The lowest [3,1]S° level of four electrons on a many-valley donor of charge 4, by projecting the repulsion

In an isotropic effective-mass model, four electrons with spin and valley labels are bound to a fixed charge Z = 4. In the continuum and in effective hartree, H = Σᵢ(pᵢ²/2 − 4/rᵢ) + Σᵢ<ⱼ 1/rᵢⱼ. The sector [3,1]S° has an orbital function of Young symmetry [3,1] (three electrons can share an orbital, but not four), L = 0 and odd parity, with multiplets at E₁ ≤ E₂ ≤ …. Enclose E₁.

Bounds and ranges are rounded outwards (lower ends down, upper ends up), with the blocks' levels rounded down. The shares kept and each step's gap come from the printed numbers.

Without repulsion the orbitals lie at −8/n², and [3,1]S° begins with 1s2p²3p at −12.8889; 1s2p²4p at −12.5. So E₁ ≥ −12.8889. As Z → ∞ the lowest level becomes 1s2p²3p. The hydrogenic Slater integrals of 1s2p²3p, in units of Z, are F⁰ = 59/243, G¹ = 112/2187 for 1s2p; F⁰ = 1783/16384, G¹ = 891/65536 for 1s3p; F⁰ = 93/512, F² = 45/512 for 2p²; F⁰ = 36697/390625, F² = 2022/78125, G⁰ = 96768/9765625, G² = 110592/9765625 for 2p3p.

For a projector P on pair functions, Cauchy–Schwarz gives 1/r₁₂ ≥ P(P r₁₂ P)⁻¹P (Bazley). With a single function this replaces ⟨1/r₁₂⟩ by 1/⟨r₁₂⟩. At Z = 4 the six pairs of 1s2p²3p [3,1]S° are:
pair | number | ⟨1/r₁₂⟩ | ⟨r₁₂⟩ | share kept
1s2p [1,1]P° | 1/2 | F⁰ − G¹/3 = 0.9029 | 1.345 | 82%
1s2p [2]P° | 3/2 | F⁰ + G¹/3 = 1.039 | 1.277 | 75%
1s3p [2]P° | 1 | F⁰ + G¹/3 = 0.4534 | 3.146 | 70%
2p² [1,1]Pᵉ | 1 | F⁰ − F²/5 = 0.6563 | 1.805 | 84%
2p3p [1,1]Pᵉ | 1/2 | F⁰ − F²/5 + G⁰ − G²/5 = 0.3856 | 3.367 | 77%
2p3p [2]Pᵉ | 3/2 | F⁰ − F²/5 − G⁰ + G²/5 = 0.3245 | 3.447 | 89%
Summed over pairs, that keeps 3.00 of a repulsion of 3.80.

Let P cover all pairs from 1s, 2p–3p, so that an electron outside this set feels no repulsion. Lower all omitted orbitals of each l to the first of them, written for instance ≥3d (Fox). This comparison Hamiltonian splits into blocks. The inner block, with all four in the set, has two states, starting at −9.8532. The others have infinitely degenerate levels. Here are the lowest few, one for each symmetry of the core, which is named by its largest component:
1s2p [1,1]P° + ≥3d, ≥3d: −9.2407 − 8/9 − 8/9 ≥ −11.0185
1s2p [2]P° + ≥3d, ≥3d: −9.1977 − 8/9 − 8/9 ≥ −10.9755
1s2p² [2,1]Pᵉ + ≥4p: −9.9274 − 8/16 ≥ −10.4274
1s + ≥3d, ≥3d, ≥4p: −8.0000 − 8/9 − 8/9 − 8/16 ≥ −10.2778
The first undercuts −9.8532, so E₁ ≥ −11.0185.

Next we add hydrogenic shells or compact orbitals r^(l+j) exp(−3.2r), j = 0, 1, …, whose one-electron levels are also replaced by lower bounds. Compact (1,1) means one s and one p in all. At each step E₁ lies above the lesser of the two block columns, and below full CI in the same orbitals, all verified in interval arithmetic. Gaps are relative to 2.9973, the best CI energy's rise above −12.8889, and times leave out the integrals and the other moves.
step | added | states | inner block's lowest level | lowest other block | CI | gap | seconds | other moves tried, and their gaps
1 | 1s, 2p–3p | 2 | −9.8532 | [1,1]P° + ≥3d, ≥3d at −11.0185 | −9.3677 | 55% | 0.2 | –
2 | 4p–5p, 3d–4d, 4f | 369 | −10.0046 | [2,1]Pᵉ + ≥6p at −10.1317 | −9.8589 | 9.1% | 0.7 | –
3 | 6p–7p | 907 | −10.0029 | [2,1]Pᵉ + ≥8p at −10.0323 | −9.8625 | 5.7% | 0.6 | compact (1,1): 7.0%
4 | compact (1,1) | 1514 | −9.9601 | [2,1]Pᵉ + ≥8p at −9.9902 | −9.8815 | 3.6% | 0.8 | 8p–9p: 4.6%
5 | compact (2,2,1) | 3576 | −9.9149 | [2,1]Pᵉ + ≥8p at −9.9465 | −9.8892 | 1.9% | 1 | 8p–9p: 2.6%
6 | 8p–9p | 6216 | −9.9148 | [2,1]Pᵉ + ≥10p at −9.9015 | −9.8892 | 0.85% | 1.6 | –
7 | compact (3,3,2,1) | 14064 | −9.9056 | [2,1]Pᵉ + ≥10p at −9.8926 | −9.8907 | 0.50% | 3.3 | 10p: 0.85%
8 | compact (5,4,3,2) | 29445 | −9.9018 | [2,1]Pᵉ + ≥10p at −9.8890 | −9.8912 | 0.35% | 7.7 | 10p: 0.50%
9 | compact (7,6,5,4,3) | 124689 | −9.8980 | [2,1]Pᵉ + ≥10p at −9.8853 | −9.8916 | 0.21% | 56 | 10p: 0.35%
Step 2 moves the limiting block's ≥3d to ≥5d for two electrons, worth 8(1/9 − 1/25 + 1/9 − 1/25) = 1.14, and the bound, now set by [2,1]Pᵉ + ≥6p, gains 0.8868. Step 3 moves the limiting block's ≥6p to ≥8p, worth 8(1/36 − 1/64) = 0.0972, and the bound, now set by [2,1]Pᵉ + ≥8p, gains 0.0994. Thus −9.8980 ≤ E₁ ≤ −9.8916, from step 9.

These diagnostics are uncertified, and use unrounded values. The last CI state's repulsion of 2.19 comes mainly from the pair symmetries below. The fourth column is the share that the projection misses in each step's own CI state, or a dash if that has no such pairs. The last is how far the lowest inner level, whichever state that then is, falls if this symmetry's repulsion is dropped.
symmetry | pairs | repulsion | missed at steps 1–9 | fall
[2]P° | 2.49 | 1.14 | 20%, 6.9%, 6.7%, 3.2%, 1.3%, 1.3%, 0.90%, 0.67%, 0.43% | 1.41
[1,1]Pᵉ | 1.49 | 0.487 | 8.4%, 2.1%, 2.1%, 2.1%, 0.93%, 0.93%, 0.32%, 0.24%, 0.098% | 0.540
[1,1]P° | 0.50 | 0.337 | 4.2%, 6.6%, 6.5%, 2.1%, 0.61%, 0.61%, 0.33%, 0.20%, 0.095% | 0.631
[2]Pᵉ | 1.50 | 0.214 | 11%, 0.34%, 0.37%, 0.24%, 0.18%, 0.18%, 0.12%, 0.080%, 0.042% | 0.272
[2]D | 0.01 | 0.00391 | –, 14%, 14%, 14%, 3.4%, 3.4%, 0.98%, 0.61%, 0.28% | 0.0118
In all 0.0058 is missed, 84% of it in [2]P° pairs, against a last gap of 0.0064. Traces aside, the CI state (in brackets, the inner block's) has 1.000 (1.000) s, 2.989 (2.990) p and 0.011 (0.010) d electrons, and in unscreened orbitals it includes 39% (40%) 1s2p²4p, 22% (21%) 1s2p3p4p, 13% (13%) 1s2p²3p and 12% (12%) 1s2p²5p.

Only a core of unnatural parity couples with a free electron to S°. The [3,1]S° continuum starts at the lowest [2,1]Pᵉ level of three electrons, which a separate calculation puts in [−9.7999, −9.7997]. So E₁ is bound by 0.0917 to 0.0983. With the inner block's next level in place of its lowest, the lower bound on E₂ first clears −9.8916 at step 8, with −9.8890, and reaches −9.8853 at step 9, which proves E₂ − E₁ ≥ 0.0063.

Beyond first order, Δ = E₁ + (29/36)Z² − 0.94998Z lies in [−0.8091, −0.8026]. Projection and CI at other charges give:
Z = 6 (1s, 2p–5p, 3d + 25 compact): E₁ in [−24.120, −24.102], Δ in [−0.820, −0.801]
Z = 10 (1s, 2p–5p + 25 compact): E₁ in [−71.906, −71.857], Δ in [−0.851, −0.801]